Hydrogen near a hard hyperbolic hollow

Let r₁ and r₂ be the distances from z = −0.25 and z = 0.25 on the axis. An electron is kept to r₁ − r₂ > 0.125, with ψ = 0 on the boundary and H = −½∇² − 1/r₂, in atomic units. Enclose E, the lowest level with L_z = 0, in the 3D continuum.

Bounds are rounded outwards (lower ones down, upper ones up), as are the least and greatest ratios before they are added. Gaps come from the printed numbers.

Removing the wall gives E ≥ −1/2.

With ξ, η = (r₁ ± r₂)/0.5 and ψ = f(ξ)g(η), 2r₁r₂(H − ε)ψ/ψ = α(ξ) + β(η), where
  αf = (1 − ξ²)f″ − 2ξf′ − (0.125εξ² + ½ξ)f,
  βg = (η² − 1)g″ + 2ηg′ + (0.125εη² − ½η)g.
For positive f and g that vanish at the wall, min α + min β ≥ 0 proves E ≥ ε, and max α + max β ≤ 0 proves E ≤ ε, since (H − ε)ψ/ψ then has one sign (Barta). Write ε = −p²/0.125. Put t = (ξ − 1)/(ξ + 1) in f and η = 1 − 0.75t in g, with derivatives in t from now on. The form f = e^(−pξ)(ξ + 1)^σ u(t), with σ = 0.25/p − 1, keeps α bounded. When a quotient's numerator and denominator are expanded in t^j(1 − t)^(n − j), it is a weighted mean of the ratios of their coefficients.

At p = 0.116:
  841αu = −(841t − 1682t² + 841t³)u″ − (841 − 129.224t − 1102t²)u′ − (1185.571504 + 1122.25t)u,
  u = 1 + t,
  α = (−2026.571504 − 2178.597504t − 20.25t²)/[841(1 + t)],
  with ratios −2026.571504/841 ≈ −2.4097, −6231.740512/2523 ≈ −2.4700, −4225.419008/1682 ≈ −2.5121.
  3βg = −(8t − 3t²)g″ − (8 − 6t)g′ − (1.540368 − 1.185552t + 0.022707t²)g, and a finite β needs g″(1) = −(2/5)g′(1),
  g = (1 − t)(65 − 9t − t²) = 65 − 74t + 8t² + t³,
  β = (491.87608 − 17.075808t − 46.605555t² − 0.981189t³ + 0.022707t⁴)/[3(65 − 9t − t²)],
  with ratios 491.87608/195 ≈ 2.5224, 1950.428512/753 ≈ 2.5902, 2853.423501/1086 ≈ 2.6275, 1822.084597/693 ≈ 2.6293, 427.236235/165 ≈ 2.5893.
Since −2.513 + 2.522 > 0, E ≥ −0.10765.

At p = 0.114:
  3249αu = −(3249t − 6498t² + 3249t³)u″ − (3249 − 227.544t − 4503t²)u′ − (4717.503996 + 4624t)u,
  u = 3 + 4t,
  α = (−27148.511988 − 31831.839984t − 484t²)/[3249(3 + 4t)],
  with ratios −27148.511988/9747 ≈ −2.785, −86128.86396/32490 ≈ −2.651, −59464.351972/22743 ≈ −2.615.
  3βg = −(8t − 3t²)g″ − (8 − 6t)g′ − (1.538988 − 1.183482t + 0.02193075t²)g,
  g = (1 − t)(6 − t) = 6 − 7t + t²,
  β = (46.766072 − 9.36012t − 1.3150665t² + 0.02193075t³)/[3(6 − t)],
  with ratios 46.766072/18 ≈ 2.598, 130.938096/51 ≈ 2.567, 120.2629095/48 ≈ 2.505, 36.11281625/15 ≈ 2.408.
Since −2.61 + 2.60 < 0, E ≤ −0.10396.

Polynomials fitted to flatten α and β do better, and are checked exactly. Numerical solutions guide the fits and each ε. The ranges are taken at ε ≈ E, and gaps are relative to the free level's binding 1/2.
degree | range of α | range of β | lower | upper | relative gap | seconds
2 | 2.9e-4 | 0.19 | −0.1114 | −0.1047 | 0.013 | 0.1
3 | 3.3e-5 | 0.047 | −0.1065 | −0.1050 | 0.0030 | 0.1
4 | 5.0e-6 | 0.0073 | −0.10572 | −0.10549 | 4.6e-4 | 0.1
6 | 2.8e-7 | 1.2e-4 | −0.1056079 | −0.1056041 | 7.6e-6 | 0.1
8 | 3.3e-8 | 2.1e-6 | −0.105606013 | −0.105605949 | 1.3e-7 | 0.1
α and β approach the separation constants −2.569 and 2.569 (uncertified).

Scaling the wall and both foci together:
nucleus's z | lower | upper
0.175 | −0.10189 | −0.10188
0.225 | −0.10432 | −0.10431
0.25 | −0.10561 | −0.10560
0.35 | −0.11132 | −0.11131